A rational local energy for a Hulthén potential with exponential terms

(a) A particle in three dimensions has H = −∇² + V with V = −2/(e^r − 1) − 10e^(−r) − 16e^(−2r) (ħ²/2m = 1). E₀ is its lowest energy. Bound E₀ by Barta's inequality, with a polynomial factor in the positive function, and by a trial state.
(b) As in (a), with V = −6/(e^r − 1) − 10e^(−r) − 16e^(−2r).

Bounds are rounded outwards (lower ones down, upper ones up). Gaps and percentages come from the rounded numbers as printed.

(a) The ground state has no node, so work among s states. On u = rψ, with u(0) = 0, H acts as −u″ + Vu. Put z = 1 − e^(−r) ∈ (0, 1), so that z′ = 1 − z and V = −2/z − 24 + 42z − 16z².

If u > 0 and U = Hu/u, the energy of any gu is ∫u²(g′² + Ug²), so E₀ ≥ inf U.

Take u = φ = z e^(−2r). Then
  u′/φ = 1/z − 3
  u″/φ = 9 − 5/z
  U = 3/z − 33 + 42z − 16z²
  z(U + 12) = 3 − 21z + 42z² − 16z³ = 16(z − 1/4)²(1 − z) + 18(z − 1/3)² ≥ 0
so E₀ ≥ −12.

Take u = (1 + 9z/4)φ with φ = z e^(−11r/4). Then
  u′/φ = 1/z + 3/4 − 171z/16
  u″/φ = −2/z − 387/16 + 3249z/64
  U = (−69/16 − 4017z/64 + 157z²/2 − 36z³)/(1 + 9z/4)
  (4 + 9z)(U + 5417/528) = 785/33 − 1746z/11 + 314z² − 144z³ = (z − 1/3)²(2355/11 − 144z) + 43z²/11 ≥ 0
so E₀ ≥ −5417/528 > −10.2595.

Take u = (1 + 21z/8 + 9z²/5)φ with φ = z e^(−25r/8). Then
  u′/φ = 1/z + 9/8 − 2577z/320 − 441z²/40
  u″/φ = −2/z − 6639/320 + 4197z/512 + 21609z²/320
  U = (−2721/320 − 83961z/2560 − 5273z²/320 + 168z³/5 − 144z⁴/5)/(1 + 21z/8 + 9z²/5)
  (40 + 105z + 72z²)(U + 197/20) = 431/8 − 17769z/64 + 2003z²/40 + 1344z³ − 1152z⁴ = (z − 3/10)²[(1 − z)(2496/5 + 1152z) + 6047/200] + 16(z − 3/5)² + 9317/20000 + 3747z/8000 ≥ 0
so E₀ ≥ −197/20 = −9.85.

Upper bound. The mean energy of any trial state is at least E₀. The state u = z e^(−ar) has ⟨zⁿ⁺¹⟩/⟨zⁿ⟩ = (n + 3)/(2a + n + 3), and kinetic energy a(a + 1). So ⟨H⟩ = a(a + 1) − 2(a + 1) − 24 + 126/(2a + 3) − 96/((a + 2)(2a + 3)), which has a minimum near a = 2.09, and a = 2 gives E₀ ≤ 6 − 6 − 24 + 18 − 24/7 = −66/7 < −9.4285.

A more flexible state does better. Take u = (1 + 13z/4)φ with φ = z e^(−3r), so that u′/φ = 1/z + 5/2 − 65z/4. Averaging over the normalized φ², ⟨zⁿ⁺¹⟩/⟨zⁿ⟩ = (n + 3)/(n + 9), so ⟨1/z²⟩ = 28, ⟨1/z⟩ = 4, ⟨z⟩ = 1/3, ⟨z²⟩ = 2/15, ⟨z³⟩ = 2/33 and ⟨z⁴⟩ = 1/33. Then
  norm = ⟨1 + 13z/2 + 169z²/16⟩ = 1 + 13/6 + 169/120 = 183/40
  kinetic = ⟨1/z² + 5/z − 105/4 − 325z/4 + 4225z²/16⟩ = 28 + 20 − 105/4 − 325/12 + 845/24 = 239/8
  potential = ⟨−2/z − 37 − 1081z/8 + 7z²/2 + 2717z³/8 − 169z⁴⟩ = −8 − 37 − 1081/24 + 7/15 + 247/12 − 169/33 = −97829/1320
and E₀ ≤ (239/8 − 97829/1320)/(183/40) = −58394/6039 < −9.6694.

So −9.8500 ≤ E₀ ≤ −9.6694, a gap of 1.9% of the binding energy. Numerically (uncertified) E₀ ≈ −9.67301. On the same scale the lower bounds −12.0000, −10.2595 and −9.8500 miss it by 24%, 6.1% and 1.8%, and the upper bounds −9.4285 and −9.6694 by 2.5% and 0.037%.

(b) Put z = 1 − e^(−r) ∈ (0, 1), so that z′ = 1 − z and V = −6/z − 20 + 42z − 16z².

Take u = φ = z e^(−7r/2). Then
  u′/φ = 1/z − 9/2
  u″/φ = 81/4 − 8/z
  U = 2/z − 161/4 + 42z − 16z²
  z(U + 114/5) = 2 − 349z/20 + 42z² − 16z³ = (z − 1/4)²(559/20 − 16z) + (121/20)(z − 9/44)² ≥ 0
so E₀ ≥ −114/5 = −22.8.

Take u = (1 + 7z/4)φ with φ = z e^(−17r/4). Then
  u′/φ = 1/z − 7/4 − 175z/16
  u″/φ = −6/z − 203/16 + 4375z/64
  U = (−285/16 − 3927z/64 + 115z²/2 − 28z³)/(1 + 7z/4)
  (4 + 7z)(U + 335/16) = 25/2 − 791z/8 + 230z² − 112z³ = (z − 1/4)²(1275/8 − 112z) + (117/8)(z − 5/12)² ≥ 0
so E₀ ≥ −335/16 = −20.9375.

Upper bound. The state u = z e^(−ar) has ⟨zⁿ⁺¹⟩/⟨zⁿ⟩ = (n + 3)/(2a + n + 3), and kinetic energy a(a + 1). So ⟨H⟩ = a(a + 1) − 6(a + 1) − 20 + 126/(2a + 3) − 96/((a + 2)(2a + 3)), which has a minimum near a = 3.44, and a = 7/2 gives E₀ ≤ 63/4 − 27 − 20 + 63/5 − 96/55 = −4487/220 < −20.3954.

A more flexible state does better. Take u = (1 + 7z/3)φ with φ = z e^(−9r/2), so that u′/φ = 1/z − 5/6 − 91z/6. Averaging over the normalized φ², ⟨zⁿ⁺¹⟩/⟨zⁿ⟩ = (n + 3)/(n + 12), so ⟨1/z²⟩ = 55, ⟨1/z⟩ = 11/2, ⟨z⟩ = 1/4, ⟨z²⟩ = 1/13, ⟨z³⟩ = 5/182 and ⟨z⁴⟩ = 1/91. Then
  norm = ⟨1 + 14z/3 + 49z²/9⟩ = 1 + 7/6 + 49/117 = 605/234
  kinetic = ⟨1/z² − 5/(3z) − 1067/36 + 455z/18 + 8281z²/36⟩ = 55 − 55/6 − 1067/36 + 455/72 + 637/36 = 965/24
  potential = ⟨−6/z − 48 − 84z + 640z²/9 + 154z³ − 784z⁴/9⟩ = −33 − 48 − 21 + 640/117 + 55/13 − 112/117 = −3637/39
and E₀ ≤ (965/24 − 3637/39)/(605/234) = −49653/2420 < −20.5177.

So −20.9375 ≤ E₀ ≤ −20.5177, a gap of 2.0% of the binding energy. Numerically (uncertified) E₀ ≈ −20.52205. On the same scale the lower bounds −22.8000 and −20.9375 miss it by 11% and 2.0%, and the upper bounds −20.3954 and −20.5177 by 0.62% and 0.021%.